An entropy bound for a polygonal well

(a) A particle in the plane has H = −∇² + N² (ħ²/2m = 1), where N = max[|y − 3x|, |−2x − 2y|]. Enclose its lowest energy E₀.
(b) As in (a), with N = max[|−6x − y|, |−2x − 2y|, |3x − y|].

Bounds are rounded outwards (lower ones down, upper ones up). Percentage gaps come from the rounded numbers as printed.

(a) Cut the polygon N ≤ 1 into triangles from the origin, which come in opposite pairs. Half of the polygon's sides are
  y − 3x = 1 from (−1/8, 5/8) to (−3/8, −1/8): area 1/8, |∇N|² = 10
  −2x − 2y = 1 from (−3/8, −1/8) to (1/8, −5/8): area 1/8, |∇N|² = 8
So its area is A = 2(1/8 + 1/8) = 1/2, and |∇N|² has the mean μ = 2(5/4 + 1)/(1/2) = 9.

The logarithmic Sobolev inequality and Gibbs's principle give βE₀ ≥ 2 + ln(πβ/Z) for every β > 0, where Z = ∫exp(−βN²) = A/β. The best β makes the right side 2. The logarithmic Sobolev bound is E₀ ≥ 2√(π/A) = 2√(2π) = 2√2·√π > 5.01.

A maximum exceeds an average, so N² ≥ (1/2)(y − 3x)² + (1/2)(−2x − 2y)² = 13x²/2 + xy + 5y²/2. With that oscillator's matrix M, E₀ ≥ √(tr M + 2√det M) = √(9 + 2√16) = √17 > 4.12, which is worse.

The state exp(−aN²/2) has the energy μa + 1/a. The best width of the trial state gives E₀ ≤ 2√μ = 2√9 = 6.

So 5.01 ≤ E₀ ≤ 6.00, a gap of 17% of the upper bound. A grid gives about 5.22 (uncertified).

(b) Half of the polygon's sides are
  −6x − y = 1 from (−2/9, 1/3) to (−1/10, −2/5): area 11/180, |∇N|² = 37
  −2x − 2y = 1 from (−1/10, −2/5) to (1/8, −5/8): area 9/160, |∇N|² = 8
  3x − y = 1 from (1/8, −5/8) to (2/9, −1/3): area 7/144, |∇N|² = 10
So its area is A = 2(11/180 + 9/160 + 7/144) = 239/720, and |∇N|² has the mean μ = 2(407/180 + 9/20 + 35/72)/(239/720) = 4604/239.

The logarithmic Sobolev bound is E₀ ≥ 2√(π/A) = 2√(720π/239) = 24√1195·√π/239 > 6.15.

A maximum exceeds an average, so N² ≥ (7/8)(−6x − y)² + (1/8)(−2x − 2y)² = 32x² + 23xy/2 + 11y²/8. With that oscillator's matrix M, E₀ ≥ √(tr M + 2√det M) = √(267/8 + 2√(175/16)) = √(267/8 + 5√7/2) > 6.32, which is better.

The best width of the trial state gives E₀ ≤ 2√μ = 2√(4604/239) = 4√275089/239 < 8.78.

So 6.32 ≤ E₀ ≤ 8.78, a gap of 28% of the upper bound. A grid gives about 7.46 (uncertified).